Weighted clusters for the spin-1/2 Heisenberg model on a modulated star lattice, J = (1, 0.6, 0.8)

Spins 1/2 sit on an infinite star lattice with a periodic pattern of couplings. Its 2D cell has six sites (A1 to A3, B1 to B3), and B2(0,1) is B2 shifted by (0,1) cells. Each cell's nine bonds form three symmetry classes:
class 1, J₁ = 1: A1–A2, A1–A3, A2–A3 (making triangles)
class 2, J₂ = 0.6: B1–B2, B1–B3, B2–B3 (making triangles)
class 3, J₃ = 0.8: A1–B1, A2–B2(0,1), A3–B3(1,0) (making dimers)
H = Σ J Sᵢ·Sⱼ counts each bond once, with ħ = 1. Bound the ground-state energy per site, e.

Bounds are rounded outwards (lower ones down, upper ones up). Unless stated otherwise, gaps and percentages come from the printed numbers.

Let c₁, c₂, c₃ be the means of ⟨S·S⟩ over each class. Then e = 0.5 c₁ + 0.3 c₂ + 0.4 c₃. Adding angular momenta shows 2c₁ + c₃ ≥ −5/4 on a three-arm star (A1, A2, A3, B1) and 2c₂ + c₃ ≥ −5/4 on a three-arm star (B1, A1, B2, B3). Multiplying by 0.25 and 0.15 and summing gives e ≥ −0.5000.

Any state bounds e from above. These repeat a unit along the given cell vectors, perhaps with commuting or disjoint gates on top, so that interval arithmetic can evaluate them on the infinite lattice.
optimized unit | repeated by | e ≤
six unentangled spins | (1,0) (0,1) | −0.2 + 10⁻⁶
six spins with 9 commuting gates exp(−iθSᶻSᶻ), one a bond, in local axes | (1,0) (0,1) | −0.3219
two 12-site clusters | (2,−2) (1,1) | −0.3547
one 12-site cluster joined by one 4-site and one 3-site gate | (1,0) (1,−2) | −0.3577

For Anderson's cluster bound, spread one cell's total couplings, 3 for c₁, 1.8 for c₂ and 2.4 for c₃, over the matching terms in a cluster, to make an operator W. Averaged over its symmetry copies, ⟨W⟩ = 6e in the ground state, so e ≥ λ/6 for its lowest eigenvalue λ. The weights can be tuned, and other terms added with weights that cancel over equivalent places, since neither changes that average. These are five of 37 clusters tried with tuned weights, each the best trade-off of bound and simplicity in its size range, except IV, picked as a weaker contrast:
I, A1 with its three neighbours and four further sites: A1, B1, A2, A3, B2, B3, B2(0,1), B3(1,0)
II, A1 with its three neighbours and six further sites: A1, B1, A2, A3, B2(0,1), B3(1,0), B2(1,0), B3(0,1), B1(1,0), B1(0,1)
III, a class-1 triangle with its three neighbours and six further sites: A1, A2, A3, B1, B2(0,1), B3(1,0), B2, B3, B1(1,0), B1(0,1), B2(1,0), B3(0,1)
IV, a class-2 triangle with its three neighbours and six further sites: B1, B2, B3, A1, A2(0,−1), A3(−1,0), A2, A3, A1(−1,0), A1(0,−1), A2(−1,0), A3(0,−1)
V, A1 with its three neighbours and ten further sites: A1, B1, A2, A3, B2, B3, B2(0,1), B3(1,0), B2(1,0), B3(0,1), B1(1,0), B1(0,1), A2(0,−1), A3(−1,0)

The table has certified lower bounds on e, with the number of free weights in brackets. The gap is from a row's best bound to the best trial state's energy, relative to that energy's magnitude, 0.3577.
cluster | sites | bonds by class | equal weights | tuned weights | added pair terms | added four-site terms | gap | seconds
I | 8 | 3+3+3 | −0.4245 | −0.3865 (3) | −0.3824 (6) | −0.3813 (21) | 6.6% | 0.2
II | 10 | 3+6+3 | −0.4245 | −0.3815 (4) | −0.3810 (12) | −0.3808 (106) | 6.5% | 0.5
III | 12 | 3+9+3 | −0.4245 | −0.3808 (1) | none free | none free | 6.5% | 0.3
IV | 12 | 9+3+3 | −0.4447 | −0.3837 (1) | none free | none free | 7.3% | 0.3
V | 14 | 3+9+5 | −0.4227 | −0.3785 (7) | −0.3773 (27) | not run | 5.5% | 3
On V, tuned weights close 68% of the gap from −0.4227 and added pair terms 1.8%. The 10 sites of II beat the 12 of IV by 0.0029.

Number the sites of V from 1 to 14. Each row's terms share its weight evenly.
for | terms | equal weight | mean in a ground state of that W | tuned weight
c₁ | 1–3, 1–4 | 2 | −0.214 | 2.07
c₁ | 3–4 | 1 | −0.205 | 0.93
c₂ | 2–5, 2–6 | 0.4 | −0.088 | 0.67
c₂ | 5–6 | 0.2 | −0.071 | 0.12
c₂ | 7–10, 8–9 | 0.4 | 0.000 | 0.44
c₂ | 7–12, 8–11 | 0.4 | 0.000 | 0.44
c₂ | 9–11, 10–12 | 0.4 | −0.750 | 0.13
c₃ | 1–2 | 0.48 | −0.579 | 0.9
c₃ | 3–7, 4–8 | 0.96 | −0.596 | 1.43
c₃ | 5–13, 6–14 | 0.96 | −0.732 | 0.07
Equal weights let c₂ be −0.750 on 9–11 but 0.000 on the equivalent 7–10. Tuning gives these two terms the weights 0.065 and 0.22, and both means become −0.167 in a mixture of the tuned W's lowest states. For total Sᶻ = 0, 1, 2, 3, 4, W's lowest levels are −2.2717, −2.2717, −2.2587, −2.1924, −2.0726, and no other sector goes below the least of them. With these rounded weights, interval Cholesky factorization proves W ≥ −2.2717, so e ≥ −0.3787. The table's −0.3785 comes from a separate certificate, with the weights tuned to seven decimals.

That optimum still tells apart operators that the lattice makes equivalent. Added terms equalize the sets (a), (b) and (c) in turn, each the best of up to four tried, using five of the 20 further free weights.
set | added terms | mean just before its turn | weight
(a) | S·S on 1–13, 1–14 | −0.102 | 0.04
(a) | S·S on 13–14 | −0.167 | −0.04
(b) | S·S on 2–11, 2–12 | 0.017 | −0.056
(b) | S·S on 5–7, 6–8 | 0.046 | 0.008
(b) | S·S on 7–9, 8–10 | 0.082 | 0.048
(c) | S·S on 2–9, 2–10 | 0.037 | −0.056
(c) | S·S on 5–8, 6–7 | 0.060 | 0.008
(c) | S·S on 7–11, 8–12 | 0.083 | 0.048
The ten earlier weights are now 2.037, 0.963, 0.616, 0.178, 0.441, 0.441, 0.124, 0.9, 1.386, 0.114. With this rounding, W ≥ −2.2657, so e ≥ −0.3777, a gain of 0.001. With unrounded weights, the three steps bring 29%, 47% and 24% of the gain. The table's −0.3773 comes from a separate certificate, with all 27 free weights tuned to seven decimals.

The best lower bound is the table's entry for V with added pair terms, whose certificate isn't printed. So −0.3773 ≤ e ≤ −0.3577, which is 0.1577 to 0.1773 below the unentangled state's −0.2. Diagonalizing 18 sites with periods (1,1) (1,−2) gives an uncertified −0.3764.
uncertified mean | optimum of cluster V | best trial state | difference × coefficient in e
c₁ | −0.1890 | −0.1797 | 0.0047
c₂ | −0.1614 | −0.0899 | 0.0215
c₃ | −0.5858 | −0.6025 | −0.0067
The last column adds up to 0.0195, which differs from cluster V's gap of 0.0196 owing to rounding.

Retuning cluster III, without added terms, at other values of J₃ gives these bounds, beside its uncertified means:
J₃ | e ≥ | c₁ | c₂ | c₃
0.2 | −0.2341 | −0.25 | −0.24 | −0.38
0.4 | −0.2760 | −0.23 | −0.23 | −0.46
0.6 | −0.3252 | −0.21 | −0.21 | −0.53
1 | −0.4416 | −0.17 | −0.15 | −0.63
1.2 | −0.5061 | −0.14 | −0.13 | −0.66
1.6 | −0.6421 | −0.11 | −0.09 | −0.70
Used as a trial state at another J₃, the original ground state has energy e + (0.5 c₃)(J₃ − 0.8), which can't be below that row's bound. Since e ≤ −0.3577, J₃ = 1.6 gives c₃ ≥ (−0.6421 + 0.3577)/0.4 ≥ −0.711 and J₃ = 0.2 gives c₃ ≤ (−0.2341 + 0.3577)/(−0.3) ≤ −0.412.